Sturmian bounds for LiH₅⁷⁺ as a piece of the simple cubic lattice

Nuclei 1–6, of charges 1, 1, 1, 3, 1, 1, are fixed at (0,0,1), (0,1,1), (1,1,1), (2,1,1), (3,1,0) and (3,1,1), in units of 0.8. An electron in ℝ³, at distances r₁, …, r₆ from them, has H = −½Δ − 1/r₁ − 1/r₂ − 1/r₃ − 3/r₄ − 1/r₅ − 1/r₆ in atomic units. We enclose its ground energy E.

Bounds are rounded outwards (lower ones down, upper ones up), and the ratios Mv/v up for E's lower bound and down for its upper one. Gaps and percentages of −E come from the printed bounds.

The point group is C₁, and no two sites are equivalent. The table gives the distances Rᵢⱼ, the potential of the other charges Zⱼ, and ⟨H⟩ (rounded up) in each nucleus's own 1s orbital. Distances, overlaps and matrices are shown rounded, but used unrounded.
site | to 1 | to 2 | to 3 | to 4 | to 5 | to 6 | Σ Zⱼ/Rᵢⱼ | 1s energy
1 | 0 | 0.8 | 1.13 | 1.79 | 2.65 | 2.53 | 4.58 | −4.28
2 | 0.8 | 0 | 0.8 | 1.6 | 2.53 | 2.4 | 5.19 | −4.55
3 | 1.13 | 0.8 | 0 | 0.8 | 1.79 | 1.6 | 7.07 | −5.44
4 | 1.79 | 1.6 | 0.8 | 0 | 1.13 | 0.8 | 4.57 | −8.99
5 | 2.65 | 2.53 | 1.79 | 1.13 | 0 | 0.8 | 5.23 | −4.63
6 | 2.53 | 2.4 | 1.6 | 0.8 | 0.8 | 0 | 6.44 | −5.03
Site 4 gives E ≤ −8.99, and merging all 8 units of charge gives E ≥ −32.

In the inner product of −½Δ + k²/2, k/rᵢ = Σₙ Pᵢₙ/n, where Pᵢₙ projects on the n² Sturmians of shell n about site i (hydrogen orbitals, all with exponent k). So H ≥ −k²/2 exactly when K = Σ ZᵢPᵢₙ/n is at most k (Birman–Schwinger). Past shell N, replacing 1/n by 1/(N+1) raises K and gives a lower bound on E, while replacing it by 0 gives an upper bound. As Σₙ Pᵢₙ = 1, either leaves a finite matrix.

For N = 1, K ≤ 4 + ½Σ ZᵢPᵢ₁, and that sum's nonzero eigenvalues are those of Mᵢⱼ = S(Rᵢⱼ)Zⱼ, with the overlap S(R) = (1+kR)e^(−kR). For a positive v, the top one lies between the least and greatest (Mv)ᵢ/vᵢ (Collatz–Wielandt). At k = 5.6, S(0.8) = 0.062, S(1.13) = 0.013, S(1.6) = 0.0013 and the rest are under 0.0005. Here are M and a v:
M | 1 | 2 | 3 | 4 | 5 | 6 | v | Mv/v
1 | 1 | 0.062 | 0.013 | 0.001 | <0.001 | <0.001 | 1 | 1.077
2 | 0.062 | 1 | 0.062 | 0.004 | <0.001 | <0.001 | 1 | 1.129
3 | 0.013 | 0.062 | 1 | 0.186 | <0.001 | 0.001 | 1 | 1.264
4 | <0.001 | 0.001 | 0.062 | 3 | 0.013 | 0.062 | 1 | 3.139
5 | <0.001 | <0.001 | <0.001 | 0.039 | 1 | 0.062 | 1 | 1.102
6 | <0.001 | <0.001 | 0.001 | 0.186 | 0.062 | 1 | 1 | 1.250
So K ≤ 4 + 3.139/2 ≤ 5.6, and E ≥ −15.68.
For the upper bound, K ≥ Σ ZᵢPᵢ₁. At k = 3.2, S(0.8) = 0.275, S(1.13) = 0.124, S(1.6) = 0.037, S(1.79) = 0.022, S(2.4) = 0.0040, S(2.53) = 0.0028 and S(2.65) = 0.0019. Here are M and a v:
M | 1 | 2 | 3 | 4 | 5 | 6 | v | Mv/v
1 | 1 | 0.275 | 0.124 | 0.066 | 0.002 | 0.003 | 0 | –
2 | 0.275 | 1 | 0.275 | 0.110 | 0.003 | 0.004 | 0 | –
3 | 0.124 | 0.275 | 1 | 0.826 | 0.022 | 0.037 | 2 | 3.524
4 | 0.022 | 0.037 | 0.275 | 3 | 0.124 | 0.275 | 6 | 3.204
5 | 0.002 | 0.003 | 0.022 | 0.371 | 1 | 0.275 | 1 | 3.820
6 | 0.003 | 0.004 | 0.037 | 0.826 | 0.275 | 1 | 2 | 3.651
So K reaches 3.204 ≥ 3.2, and E ≤ −5.12.

More shells, with k tuned, give these bounds in interval arithmetic.
N | functions | tail 8/(N+1) | lower | upper | gap/(−E) | time
1 | 6 | 4 | −15.2 | −5.2 | 111% | 30 ms
2 | 30 | 8/3 | −11.3 | −6.5 | 53% | 30 ms
3 | 84 | 2 | −9.97 | −7.57 | 27% | 30 ms
4 | 180 | 8/5 | −9.49 | −8.23 | 14% | 50 ms
6 | 546 | 8/7 | −9.21 | −8.81 | 4.5% | 0.2 s
8 | 1224 | 8/9 | −9.13 | −8.95 | 2.0% | 1.2 s
9 | 1710 | 4/5 | −9.12 | −8.98 | 1.6% | 2.7 s
From N = 6 to 9 the gap falls like N^−2.6. At N = 9 the printed upper bound still doesn't beat site 4's single orbital, −8.99. An uncertified Ritz calculation in 303 Gaussians gives −9.06.

A cut only misprices the weight beyond it. Here, uncertified, are the N = 9 trial state's weights ⟨Pᵢₙ⟩ in percent, the Gaussians' ⟨1/rᵢ⟩ = −∂E/∂Zᵢ, and the same derivative of the N = 2 lower bound.
site | n=1 | 2 | 3 | 4 | 5 | 6 | 7 | n>7 | ⟨1/rᵢ⟩ | at N=2
1 | 0.1 | 0.8 | 4.9 | 16.1 | 26.1 | 19.7 | 9.5 | 22.8 | 0.568 | 1.47
2 | 0.2 | 2.0 | 9.5 | 22.8 | 26.2 | 14.3 | 7.4 | 17.6 | 0.640 | 1.47
3 | 9.0 | 28.9 | 35.6 | 13.8 | 4.8 | 2.2 | 1.3 | 4.4 | 1.28 | 1.65
4 | 86.6 | 12.0 | 1.2 | 0.1 | 0.1 | <0.1 | <0.1 | <0.1 | 3.03 | 4.38
5 | 1.6 | 10.7 | 29.3 | 29.8 | 11.7 | 5.5 | 2.9 | 8.5 | 0.899 | 1.50
6 | 7.7 | 28.4 | 36.1 | 14.6 | 5.0 | 2.3 | 1.4 | 4.5 | 1.25 | 1.66
So ⟨−½Δ⟩ ≈ −9.063 + 0.568 + 0.640 + 1.28 + 3×3.03 + 0.899 + 1.25 ≈ 4.7. Cutting only some sites from 6 shells to 2 drops the lower bound from −9.204 to −9.730 for {1} (5.9% of −E), −9.678 for {2} (5.3%), −9.499 for {5} (3.3%), −9.360 for {6} (1.7%), −9.358 for {3} (1.7%) and −9.207 for {4} (0.033%).

Changing the charge of {5}, at N = 6:
charge | E
0.25 | [−8.53, −8.17]
0.5 | [−8.75, −8.38]
0.75 | [−8.98, −8.59]
1 | [−9.21, −8.81]
1.25 | [−9.44, −9.02]
1.5 | [−9.67, −9.24]
E is concave in it, with slope −⟨1/r₅⟩. So the chords from 1 to 0.25 and 1.5 prove 0.37 ≤ ⟨1/r₅⟩ ≤ 1.72.